Ground-state phase diagram of the hard-core lattice gas on the Shastry–Sutherland lattice

The infinite Shastry–Sutherland lattice has sites (1,−2), (−2,−1), (2,1), (−1,2), repeated with periods (6,0) and (0,6), with metric R² = x² + y². Each site has an occupation n = 0 or 1, and H = Σ V nᵢnⱼ − Σ μ nᵢ, counting each pair once, with couplings labelled by symmetry class. No two particles may form a pair of class 1, 2 or 3.

class | R² | example | pairs per site
1 | 8 | (4,−1) to (2,1) | 1/2
2 | 10 | (2,1) to (−1,2) | 2
3 | 20 | (−2,−1) to (2,1) | 1
5 | 34 | (1,−2) to (−4,1) | 2
6 | 36 | (−4,1) to (2,1) | 2

Bound the ground-state energy per site, E₀, for all real V₅, V₆ and μ.

With spatial averages θ = ⟨n⟩ and P = ⟨nᵢnⱼ⟩, the energy per site is E = −μθ + 2V₅P₅ + 2V₆P₆. An inequality that holds in every state of a small cluster can be averaged over all the cluster's symmetry images. That makes it a linear constraint on these moments in any configuration, periodic or not. Below, a, b, c, … are the values on a cluster's sites, in order, and brackets give the classes of their pairs.

On the triangle a (4,−1), b (−1,2), c (1,4) [bc excluded; ab, ac in class 5], the integer N = b+c−a has ⟨N⟩ = θ and ⟨N²⟩ = 3θ − 4P₅, so N(N−1) ≥ 0 gives L₁ = θ − 2P₅ ≥ 0.
On the triangle a (−4,1), b (2,1), c (1,4) [bc excluded; ac in 5; ab in 6], (b+c−a)(b+c−a−1) ≥ 0 gives L₂ = θ − P₅ − P₆ ≥ 0.
On a (1,−2), b (−2,−1), c (2,1), d (−1,2), e (1,4) [ab, ac, ad, bc, bd, cd, ce, de excluded; be in 5; ae in 6], N = a+b+c+d+e has ⟨N⟩ = 5θ and ⟨N²⟩ = 5θ + 2P₅ + 2P₆, so (N−1)(N−2) ≥ 0 gives L₃ = 1 − 5θ + P₅ + P₆ ≥ 0.
On a (1,−2), b (−2,−1), c (−4,1), d (2,1), e (−1,2), f (1,4) [ab, ad, ae, bc, bd, be, ce, de, df, ef excluded; ac, bf, cf in 5; af, cd in 6], N = a+b+c+d+e+f has ⟨N⟩ = 6θ and ⟨N²⟩ = 6θ + 6P₅ + 4P₆, so (N−1)(N−2) ≥ 0 gives L₄ = 1 − 6θ + 3P₅ + 2P₆ ≥ 0.

These, with the obvious P₅ ≥ 0 and P₆ ≥ 0, enclose a polytope with 5 vertices. As E is linear, its least value at a vertex bounds E₀ from below.

vertex | k with Lₖ = 0 | θ | P₅ | P₆ | E
I | 2, 3, 4 | 1/4 | 0 | 1/4 | (2V₆ − μ)/4
II | 1, 2 | 0 | 0 | 0 | 0
III | 1, 2, 3 | 1/4 | 1/8 | 1/8 | (V₅ + V₆ − μ)/4
IV | 4 | 1/6 | 0 | 0 | −μ/6
V | 1, 3, 4 | 2/9 | 1/9 | 0 | (2V₅ − 2μ)/9

Periodic structures realize these:
I: particles only where x − y ≡ 2 mod 3 (4-site cell).
II: the empty lattice.
III: particles only where y ≡ 4, 11 mod 12 (8-site cell).
IV: particles only where x − y ≡ 1, 2 mod 9 (12-site cell).
V: particles only at (4,−7), (−1,−4), (7,−2), (2,1), (−7,2), (−2,5), (8,7), (−5,10), with periods (18,0), (0,18) (36-site cell).

As all 5 are realized, the bound is always exact. A realized vertex is a ground state wherever no adjacent vertex (in brackets) is lower:
I: μ ≥ 2V₆ (II), V₅ ≥ V₆ (III), μ ≥ 6V₆ (IV), 8V₅ + μ ≥ 18V₆ (V).
II: 2V₆ ≥ μ (I), V₅ + V₆ ≥ μ (III), μ ≤ 0 (IV), V₅ ≥ μ (V).
III: V₆ ≥ V₅ (I), μ ≥ V₅ + V₆ (II), μ ≥ V₅ + 9V₆ (V).
IV: 6V₆ ≥ μ (I), μ ≥ 0 (II), 4V₅ ≥ μ (V).
V: 18V₆ ≥ 8V₅ + μ (I), μ ≥ V₅ (II), V₅ + 9V₆ ≥ μ (III), μ ≥ 4V₅ (IV).

The last table starts from the box in which each moment has its own range, and admits the Lₖ by cluster size. It counts the region's vertices and those that a structure realizes. The searches whose results were kept took 0.02 s, with candidate clusters and inequalities already listed.

inequalities | vertices | realized | relative volume
none | 8 | 1 | 741
up to 3 sites | 5 | 1 | 92.6
up to 5 sites | 5 | 4 | 1.11
up to 6 sites | 5 | 5 | 1.00